Casimir bounds for Mn₄ as a triangle with a dangling site

Site 1 is Mn⁴⁺ (s = 3/2); sites 2, 3, 4 are Mn³⁺ (s = 2). H = Σ J Sᵢ·Sⱼ over 4 bonds (model values, cm⁻¹):
J = 30 on 3–4
J = 20 on 1–2, 1–3
J = 10 on 2–3
Bound E₀, the lowest of its 500 energies, by splitting H into solvable pieces.

Bounds are rounded outwards (lower ones down, upper ones up). Gaps, the slack and its shares come from the printed numbers.

If H is a sum of pieces, E₀ is at least the sum of their lowest eigenvalues. S(A) sums the spins on the sites A, so S(A)² = Σ s(s+1) + 2Σ Sᵢ·Sⱼ. Two such spins of sizes a and b, coupled to c (written a ⊗ b → c), have S(A)·S(B) = [c(c+1) − a(a+1) − b(b+1)]/2.

Minimizing each bond, E₀ ≥ −2×20×(3/2)×(2 + 1) − 10×2×(2 + 1) − 30×2×(2 + 1) = −420. That would need S₃·S(1,2,4) = −4.5 − 2×6 = −16.5, below its minimum −13.

A star is a site with some of its neighbours. A linear program shares the couplings among stars:
  20 S₁·S(2,3) ≥ −20×(3/2)×(4 + 1) = −150
  10 S₃·S(2,4) ≥ −10×2×(4 + 1) = −100
  20 S₃·S₄ ≥ −20×2×(2 + 1) = −120
Pairs in several pieces get their full J: 20 + 10 = 30 on 3–4. So E₀ ≥ −150 − 100 − 120 = −370. No weights do better: ⟨Sᵢ·Sⱼ⟩ = −4.5 on 1–2; −3 on 1–3; −4 on 2–3; −6 on 3–4 obeys all such inequalities at this energy. But it makes S(1,2,3)² = 15.75 + 2×(−4.5 − 3 − 4) = −7.25, below its minimum 0.75.

Adding triangles:
  10 S₁·S(2,3) ≥ −10×(3/2)×(4 + 1) = −75
  5 S(1,2,3)² ≥ 5×(1/2)×(3/2) = 3.75
  30 S₃·S₄ ≥ −30×2×(2 + 1) = −180
Pairs in several pieces get their full J: 2×10 = 20 on 1–2, 1–3. Subtract the squares' s(s+1) terms, 5×3.75 + 10×6 = 78.75. So E₀ ≥ −75 + 3.75 − 180 − 78.75 = −330.

S(A)², S(B)² and S(A)·S(B) commute, so mixed pieces are solvable too, bonded or not:
  20 S₁·S(2,3) + 5 S(2,3)² is least at 3/2 ⊗ 3 → 3/2: 20×(−6) + 5×12 = −60
  30 S₃·S₄ ≥ −30×2×(2 + 1) = −180
Subtract the squares' s(s+1) terms, 10×6 = 60. So E₀ ≥ −60 − 180 − 60 = −300.

Any state's mean energy bounds E₀ from above. A collinear state with 2, 3 down frustrates 2–3 and gives −120 − 2×60 + 40 = −200. In a coupled state Sᵢ acts as gᵢS(A) (projection theorem), with g = 1 at first. Joining A to B adds the energy K times the product S(A)·S(B), where K = Σ J gᵢgⱼ over the bonds between them:
  S₃ with S₄, 2 ⊗ 2 → 0: product (0 − 6 − 6)/2 = −6, K = 30, energy −180.
  S₁ with S₂, 3/2 ⊗ 2 → 1/2: product (0.75 − 3.75 − 6)/2 = −4.5, K = 20, energy −90.
So E₀ ≤ −180 − 90 = −270, with S = 1/2 carried by S(1,2).

method | certified E₀ | relative gap to −281.65
4 bonds | ≥ −420.00 | 49%
+ 6 stars | ≥ −370.00 | 31%
+ 1 triangle | ≥ −330.00 | 17%
2 pieces as above | ≥ −300.00 | 6.5%
SDP, ⟨O†O⟩ ≥ 0 for O linear in the spins (6 moments, <0.1 s) | ≥ −315.01 | 12%
SDP, O quadratic (27 moments, <0.1 s) | ≥ −282.99 | 0.48%
collinear | ≤ −200.00 | 29%
coupled | ≤ −270.00 | 4.1%
diagonalization (blocks ≤ 15, <0.1 s) | −281.66 to −281.65 | 0

Uncertified ⟨Sᵢ·Sⱼ⟩ in the ground state (coupled state in brackets): −4.20 (−4.50) on 1–2, −2.13 (0.00) on 1–3, 1.88 (0.00) on 2–3, −5.79 (−6.00) on 3–4. The last split's slack, −281.65 + 300 = 18.35, divides among its pieces by how far their means in that state (from unrounded correlations) exceed their minima:
piece | mean | minimum | share
20 S₁·S(2,3) + 5 S(2,3)² | −47.8 | −60 | 66%
30 S₃·S₄ | −173.85 | −180 | 34%

Diagonalization finds S = 1/2 for the ground state. It puts other total spins, led by 3/2, above −276.77, so at least 4.88 cm⁻¹ higher.